One qubit and two modes with tilted and longitudinal coupling

With Pauli matrices X, Y, Z and untruncated oscillators a and b, in units of a's quantum,
H = Z + a†a + 1.5b†b + (0.6X + 0.3Z)(a + a†) + 0.6Z(b + b†).
Bound the ground energy E from below, by sums of squares and by constraints on the ground state's moments.

Bounds are rounded outwards (lower ones down, upper ones up). Gaps and percentages come from the printed numbers, unless stated otherwise.

H is real. A Ritz state with up to 8 quanta gives E ≤ −1.45884437, which is S ≈ 0.459 below the uncoupled level at −1.000. Dropping the squares A†A with A = 0.6X + 0.3Z + a and 1.5A†A with A = 0.4Z + b leaves −0.69 + Z, so E ≥ −1.6900, a gap of 0.50 S.

Any other squares A†A may be dropped too, if what remains acts on the qubit alone. Letting A combine a, a†, b, b† and qubit operators of the same symmetry gives −1.4925, closing 85% of that gap. Further terms in A, the best pair first, with the runners-up in brackets:
Xa and Xa†: −1.4709, 95% closed (in their place, the pair with iYa would reach about −1.4743 and that with iYb −1.4743).
Zb and Zb†: −1.4612, 99% closed (in their place, the pair with iYb would reach about −1.4640 and that with iYa −1.4666).

Pruned and rounded, such a certificate is H = R + Σ Qᵢⱼvᵢ†vⱼ, with Q positive semidefinite and given by its lower triangle:
v = (1, iY, Z, b, b†, Xa, Xa†, Zb, Zb†),
Q = [0.849; −0.08, 0.114; 0.472, 0, 0.397; −0.3, −0.001, −0.039, 0.638; 0.14, −0.001, 0.096, −0.044, 0.027; 0.418, −0.318, 0.132, −0.036, 0.038, 0.945; 0.182, 0.018, 0.132, −0.038, 0.036, 0, 0.055; 0.381, 0.018, 0.057, −0.028, 0.044, 0.036, 0.089, 0.801; 0.162, −0.018, 0.103, −0.044, 0.028, 0.089, 0.036, 0.044, 0.034].
Expanding reproduces H's terms with oscillators, for example:
Xa: 0.418 + 0.182 = 0.6
Za: 0.318 − 0.018 = 0.3
Zb: 0.381 + 0.162 − 0.039 + 0.096 = 0.6
a†a: 0.945 + 0.055 = 1
b†b: 0.638 + 0.027 + 0.801 + 0.034 = 1.5
b: −0.3 + 0.14 + 0.057 + 0.103 = 0
iYa: 0.132 − 0.132 = 0
Xb: 0.018 − 0.018 = 0
iYb: 0.001 − 0.001 = 0
b²: −0.044 + 0.044 = 0
What remains is R = −1.476, so E ≥ −1.476. This short version closes 93% of the first gap.

Allowing every A that is linear in the oscillators is the same as minimizing ⟨H⟩ over moments of degree 2 with all ⟨A†A⟩ ≥ 0, and gives −1.45929. An eigenstate also has ⟨[H, O]⟩ = 0, which that optimum violates. Of the most violated cases, these four gain most, with shares from unrounded bounds:
[H, Za] = −0.3 − 0.6iY − Za − 1.2i(Ya² + Ya†a) has the mean 0.0065. Imposed alone, it closes 5.3% of what is left.
[H, iYa] = 0.3X − 0.6Z + 2Xa − iYa + 0.6(Xa² + Xa†a) − 1.2(Za² + Za†a − Xab − Xb†a) has the mean 0.0071. Imposed alone, it closes 1.1% of what is left.
[H, Zb] = −0.6 − 1.5Zb − 1.2i(Yab + Ya†b) has the mean 0.0031. Imposed alone, it closes 1.0% of what is left.
[H, Xb] = 0.6iY − 1.5Xb + 2iYb + 0.6i(Yab + Ya†b) + 1.2i(Yb² + Yb†b) has the mean −0.0035. Imposed alone, it closes under 1% of what is left.
A ground state has ⟨O†[H, O]⟩ ≥ 0 as well, since O cannot lower its energy. The cases that limit the fourth moments are
O = a²: ⟨1.2Xa†²a + 0.6Za†²a + 2a†²a²⟩ ≤ 0.
O = ab: ⟨0.6(Za†b†a + Xa†b†b) + 0.3Za†b†b + 2.5a†b†ab⟩ ≤ 0.
O = b²: ⟨1.2Zb†²b + 3b†²b²⟩ ≤ 0.

In the table O runs over the products whose commutator fits the degree, and ⟨Oᵢ†[H, Oⱼ]⟩ is a positive matrix.
constraints | moments | lower bound | gap/S | time
degree 2: squares | 32 | −1.45929 | 9.7e-4 | 10 ms
and [H, O] | 32 | −1.45914 | 6.4e-4 | 10 ms
and O†[H, O] | 32 | −1.45914 | 6.4e-4 | 20 ms
degree 4: squares alone | 145 | −1.45929 | 9.7e-4 | 70 ms
and O†[H, O] for O = a², ab, b² | 145 | −1.458870 | 5.6e-5 | 60 ms
and [H, O] | 145 | −1.458857 | 2.8e-5 | 70 ms
and O†[H, O] | 145 | −1.45884439 | 4.4e-8 | 0.1 s
Squares of degree 4 alone gain nothing, as their quartic terms cannot cancel. The solver's residuals are bounded with the ground state's ‖aᵏψ‖ ≤ 0.9ᵏ and ‖bᵏψ‖ ≤ 0.4ᵏ, which follow from taking those powers for O. Maximizing ⟨H⟩ under the last row's constraints gives E ≤ −1.4588443 with no trial state.

With ⟨H⟩ held below the Ritz bound, the sixth row encloses these moments of the equal mixture of ground states:
moment | first row's optimum (uncertified) | proved
⟨Z⟩ | −0.930 | [−0.9308, −0.9307]
⟨Xa⟩ | −0.240 | [−0.2381, −0.2380]
⟨Za⟩ | −0.367 | [−0.3669, −0.3668]
⟨Zb⟩ | −0.362 | [−0.3616, −0.3615]
⟨a²⟩ | 0.254 | [0.2528, 0.2529]
⟨a†a⟩ | 0.201 | [0.2008, 0.2009]
⟨b†b⟩ | 0.140 | [0.1404, 0.1405]